A sum of squares for a Heisenberg magnet on a sawtooth ring of four triangles

Site i has spin sᵢ and spin vector Sᵢ (ħ = 1). Enclose the lowest eigenvalue E₀ of
  H = S₁·S₂ − S₁·S₃ − S₁·S₇ + S₁·S₈ + S₂·S₃ + S₃·S₄ − S₃·S₅ + S₄·S₅ + S₅·S₆ − S₅·S₇ + S₆·S₇ + S₇·S₈, with all spins 1/2

Bounds are rounded outwards (lower ones down, upper ones up). Percentages come from the rounded numbers as printed.

The aim is to write the energy as a constant plus squares A†A, whose means cannot be negative. Write [i j] for 4Sᵢ·Sⱼ. For spins ½, [i j]² = 3 − 2[i j] and [i j][j k] + [j k][i j] = 2[i k]. H is unchanged by the site permutations (1 3 5 7)(2 4 6 8) and (1 3)(4 8)(5 7). Average the ground state over the group that these generate, and write ≃ between operators that then have equal means. Let K = 4H ≃ 8[1 2] − 4[1 3], and take
  A₁ = 32 + [2 5] + 7[4 5] + 7[5 6] − 4[5 7]
    A₁² = 1369 + 62[2 5] + 350[4 5] + 350[5 6] − 288[5 7] + 14[2 4] + 14[2 6] − 8[2 7] + 98[4 6] − 56[4 7] − 56[6 7] ≃ 1369 − 2[1 4] + 644[1 2] − 288[1 3] + 112[2 4] + 14[2 6]
Let W = A₁², and compare it with the energy term by term:
operator | coefficient in W | in 80K
[1 2] | 644 | 640
[1 3] | −288 | −320
[1 4] | −2 | 0
[2 4] | 112 | 0
[2 6] | 14 | 0
1 | 1369 | 0
So 80K ≃ W − 1369 − 4[1 2] − 32[1 3] + 2[1 4] − 112[2 4] − 14[2 6]. As ⟨W⟩ ≥ 0 and each bracket is −3 or 1, 4E₀ ≥ (−1369 − 4 − 32 − 6 − 112 − 14)/80 = −19.2125.

For an upper bound, take −2a + 2b + c + d, where a = (1,2)(3,4)(5,6)(7,8), b = (1,8)(2,3)(4,5)(6,7), c = (1,2)(3,4)(5,8)(6,7), d = (1,4)(2,5)(3,6)(7,8) are products of singlets (↑↓ − ↓↑)/√2. Between two of them, Sᵢ·Sⱼ is −3/4 or 3/4 times the overlap if their bonds link i to j in an odd or even number of steps, and otherwise 0. So
  ⟨a|H|a⟩ = (3/4)(−1 − 1 − 1 − 1) = −3
  ⟨a|b⟩ = −1/8, ⟨a|H|b⟩ = (−3/32)(−1 − 1 − 1 − 1 − 1 − 1 − 1 − 1 − 1 − 1 − 1 − 1) = 9/8
  ⟨a|c⟩ = −1/2, ⟨a|H|c⟩ = (−3/8)(−1 − 1 − 1 − 1 − 1 − 1) = 9/4
  ⟨a|d⟩ = −1/4, ⟨a|H|d⟩ = (−3/16)(−1 − 1 − 1 − 1 − 1 − 1 − 1 − 1) = 3/2
  ⟨b|H|b⟩ = (3/4)(−1 − 1 − 1 − 1) = −3
  ⟨b|c⟩ = 1/4, ⟨b|H|c⟩ = (3/16)(−1 − 1 − 1 − 1 − 1 − 1 − 1 − 1) = −3/2
  ⟨b|d⟩ = 1/8, ⟨b|H|d⟩ = (3/32)(−1 − 1 − 1 − 1 − 1 − 1 − 1 − 1 − 1 − 1 − 1 − 1) = −9/8
  ⟨c|H|c⟩ = (3/4)(−1 − 1 − 1) = −9/4
  ⟨c|d⟩ = 1/8, ⟨c|H|d⟩ = (3/32)(−1 − 1 − 1 − 1 − 1 − 1 − 1 − 1 − 1 − 1 − 1 − 1) = −9/8
  ⟨d|H|d⟩ = (3/4)(−1) = −3/4
and ⟨H⟩ = [4·(−3) − 8·(9/8) − 4·(9/4) − 4·(3/2) + 4·(−3) + 4·(−3/2) + 4·(−9/8) − 9/4 + 2·(−9/8) − 3/4]/[4 − 8·(−1/8) − 4·(−1/2) − 4·(−1/4) + 4 + 4·(1/4) + 4·(1/8) + 1 + 2·(1/8) + 1] = −85/21 ≤ −4.0476.

Hence −4.8032 ≤ E₀ ≤ −4.0476, a gap of 19% of the trial energy's depth below the spectrum's mean (at 0). Numerically (uncertified) E₀ ≈ −4.4853, so the upper bound has 58% of the slack.